Bounds on the magnetization curve of the spin-1/2 Heisenberg antiferromagnet on the anisotropic honeycomb lattice, J = (1, 1/3)

Spins 1/2 sit on the infinite anisotropic honeycomb lattice. Its 2D cell has two sites (A1, A2), and A2(−1,0) is A2 shifted by (−1,0) cells. Each cell's three bonds form two symmetry classes:
class 1, J₁ = 1: A1–A2, A1–A2(−1,0) (making chains)
class 2, J₂ = 1/3: A1–A2(0,−1) (making dimers)
H = Σ J Sᵢ·Sⱼ − h Σ Sᶻᵢ counts each bond once, with ħ = 1. Bound the ground-state energy per site e at every h ≥ 0, and the field h* at which all spins become polarized.

Decimal bounds and ranges are rounded outwards (lower ends down, upper ends up). Gaps and the trial energy's size come from the rounded bounds.

Let c₁, c₂ be the mean of ⟨S·S⟩ over each class, and m that of ⟨Sᶻ⟩. Then e = c₁ + (1/6)c₂ − hm. A piece with total spin T has Tᶻ ≤ T, so any rising line under its levels, plotted against T, is an operator inequality in Tᶻ. Averaged over the piece's symmetry copies, it holds for these means in any state. S₁, S₂, … are a piece's spins as listed, and a sum of spins shares its letter with its quantum number.

The bond A1–A2 has levels −3/4, 1/4 at T = 0, 1, so c₁ ≥ max[−3/4, 2m − 3/4].
The bond A1–A2(0,−1) likewise gives c₂ ≥ max[−3/4, 2m − 3/4].
(a) On the two-arm star {A1, A2, A2(−1,0)}, K = S₂+S₃ and T = S₁+K give S₁·K = (1/2)T(T+1) − (1/2)K(K+1) − 3/8. Its lowest level for each T is −1, 1/2 at T = 1/2, 3/2, and Tᶻ averages to 3m. So
  2c₁ ≥ max[−1, (9/2)m − 7/4].
(b) On the three-arm star {A1, A2, A2(−1,0), A2(0,−1)}, K = S₂+S₃+S₄ and T = S₁+K give S₁·K = (1/2)T(T+1) − (1/2)K(K+1) − 3/8. Its lowest level for each T is −3/4, −5/4, 3/4 at T = 0, 1, 2, and Tᶻ averages to 4m. So
  2c₁ + c₂ ≥ max[−5/4, 8m − 13/4].

Minimizing e under these, with c₁ ≤ 1/4, c₂ ≤ 1/4 and |m| ≤ 1/2, gives a broken line:
h | optimal c₁, c₂ | optimal m | e ≥
0 to 4/3 | −1/2, −1/4 | 1/8 | −13/24 − (1/8)h
4/3 to 7/3 | −5/12, −5/12 | 1/6 | −35/72 − (1/6)h
above 7/3 | 1/4, 1/4 | 1/2 | 7/24 − (1/2)h
As e is concave in h, and its slope is at least −1/2, only the corners need proof, each by a positive combination of the inequalities:
  h = 0: e = (2/3)c₁ + (1/6)(2c₁ + c₂) ≥ −1/3 − 5/24 = −13/24
  h = 4/3: e = (2/3)(c₁ − 2m) + (1/6)(2c₁ + c₂) ≥ −1/2 − 5/24 = −17/24
  h = 7/3: e = (c₁ − 2m) + (1/6)(c₂ − 2m) ≥ −3/4 − 1/8 = −7/8

Trial states give upper bounds. In the cone state the spins have azimuth 0° at A1, 180° at A2 in every cell, and one polar angle θ. So e ≤ −(7/24) sin²θ + (7/24) cos²θ − (1/2)h cos θ, which is least at cos θ = (3/7)h, up to 1.
State 1 has A1 down and the rest up: c₁ = −1/4, c₂ = −1/4 and m = 0, so e ≤ −7/24.
State 2 has all spins up: c₁ = 1/4, c₂ = 1/4 and m = 1/2, so e ≤ 7/24 − (1/2)h.

The pieces are added one at a time below. Gaps are relative to 0.291, the size of the trial energy at h = 0. The last column is what the inequalities allow once e is at most the trial energy, before that is rounded.
h | e ≥ from bonds | with (a) | with (b) | e ≤ | gap | m over its saturated value
0 | −0.875 | −0.625 | −0.542 | −0.291 (state 1) | 86% | ≤ 0.50
0.5 | −0.875 | −0.646 | −0.605 | −0.318 (cone) | 99% | ≤ 0.61
1 | −0.875 | −0.709 | −0.667 | −0.398 (cone) | 92% | ≤ 0.72
1.5 | −0.875 | −0.771 | −0.737 | −0.532 (cone) | 70% | ≤ 0.83
2 | −0.875 | −0.834 | −0.820 | −0.720 (cone) | 34% | 0.17 to 0.93

Above h = 7/3 the lower bound equals the polarized state's energy, so h* ≤ 7/3 < 2.334. The cone is lower than that state up to h = 7/3. So h* = 7/3 exactly.